Quenched free energy of a disordered Blume–Capel chain

An infinite chain has spins σ = 0, ±1. A step adds a spin, with weight x^(1 + σσ′) for its bond, times u if it is ±1 or v if it is 0. Steps are independently of type A with (u, v) = (1, 2), B with (u, v) = (2, 1) or C with (u, v) = (1, 1), equally likely, and x = 3 throughout. Bound γ = lim ⟨ln Z⟩/N = −βf per step.

Bounds are rounded outwards (lower ones down, upper ones up), as are the least and greatest ratios below. Gaps come from the printed numbers.

The state is the last spin, ±1 or 0. From the old state (row) to the new (column), the transfer matrices are A = [10 6; 6 6], B = [20 3; 12 3] and C = [10 3; 6 3].

By Jensen, averaging Z itself bounds γ from above: (1/3)A + (1/3)B + (1/3)C = [40 12; 24 12]/3 has the characteristic polynomial 3λ² − 52λ + 64 and top eigenvalue 16, so γ ≤ 2.7726. Multiplying each type's matrix by some c > 0 only adds ⟨ln c⟩ to γ, but can improve this annealed bound (Morita). Annealing shifts the types' frequencies to 0.295, 0.455 and 0.250, and c = (6, 4, 7) counters that. It gives [70 23; 42 23], with eigenvalue (93 + √6073)/2 ≈ 85.4647, and subtracting (1/3) ln 6 + (1/3) ln 4 + (1/3) ln 7 leaves γ ≤ 2.7402. Such weights on runs of 2 and 3 steps give 2.7399932 and 2.7399932. From below, ln Z is convex in the entries' logarithms, so each entry may be replaced by its geometric mean: [12.59921 3.779763; 7.559526 3.779763] has eigenvalue 15.1191, and γ ≥ 2.7159.

End the product of matrices with the column e = (3, 2), which doesn't change γ. A step M after the k steps W multiplies Z by a weighted mean of the ratios of WMe's components to We's, whatever came earlier. So the mean logarithms of the least and greatest ratio bound γ.
k = 0: Ae = (42, 30): 14 to 15; Be = (66, 42): 21 to 22; Ce = (36, 24): 12. So (1/3) ln 14 + (1/3) ln 21 + (1/3) ln 12 ≤ γ ≤ (1/3) ln 15 + (1/3) ln 22 + (1/3) ln 12, or 2.722 ≤ γ ≤ 2.762.
k = 1: AAe = (600, 432): 100/7 to 72/5; ABe = (912, 648): 108/5 to 152/7; ACe = (504, 360): 12; BAe = (930, 594): 155/11 to 99/7; BBe = (1446, 918): 153/7 to 241/11; BCe = (792, 504): 12; CAe = (510, 342): 85/6 to 57/4; CBe = (786, 522): 87/4 to 131/6; CCe = (432, 288): 12. So 2.7385 ≤ γ ≤ 2.7419.
k = 2: AAAe = (8592, 6192): 358/25 to 43/3; AABe = (13008, 9360): 65/3 to 542/25; AACe = (7200, 5184): 12; ABAe = (12864, 9144): 268/19 to 127/9; ABBe = (19968, 14184): 197/9 to 416/19; ABCe = (10944, 7776): 12; ACAe = (7152, 5112): 298/21 to 71/5; ACBe = (10992, 7848): 109/5 to 458/21; ACCe = (6048, 4320): 12; BAAe = (13296, 8496): 14.296 to 472/33; BABe = (20184, 12888): 716/33 to 21.704; BACe = (11160, 7128): 12; BBAe = (20382, 12942): 14.095 to 719/51; BBBe = (31674, 20106): 1117/51 to 21.905; BBCe = (17352, 11016): 12; BCAe = (11226, 7146): 14.174 to 397/28; BCBe = (17286, 10998): 611/28 to 21.826; BCCe = (9504, 6048): 12; CAAe = (7296, 4896): 1216/85 to 272/19; CABe = (11064, 7416): 412/19 to 1844/85; CACe = (6120, 4104): 12; CBAe = (11082, 7362): 14.099 to 409/29; CBBe = (17214, 11430): 635/29 to 21.901; CBCe = (9432, 6264): 12; CCAe = (6126, 4086): 1021/72 to 227/16; CCBe = (9426, 6282): 349/16 to 1571/72; CCCe = (5184, 3456): 12. The unrounded ratios give 2.73987 ≤ γ ≤ 2.74015.

Gaps are relative to the plain annealed bound's excess over the last row's midpoint, 0.0326.
k | sequences | γ ≥ | γ ≤ | gap | time
2 | 27 | 2.73987 | 2.74015 | 0.86% | <0.01 s
3 | 81 | 2.739983 | 2.740006 | 0.071% | <0.01 s
4 | 243 | 2.7399922 | 2.7399942 | 0.0061% | <0.01 s
5 | 729 | 2.73999303 | 2.73999320 | 0.00052% | <0.01 s

The periodic chain ABC = [3008 960; 2136 684] grows at 2.7378 per step, below γ. Long pure stretches, with eigenvalues 8 + 2√10, (23 + √433)/2 and 12, give 2.7445, above γ.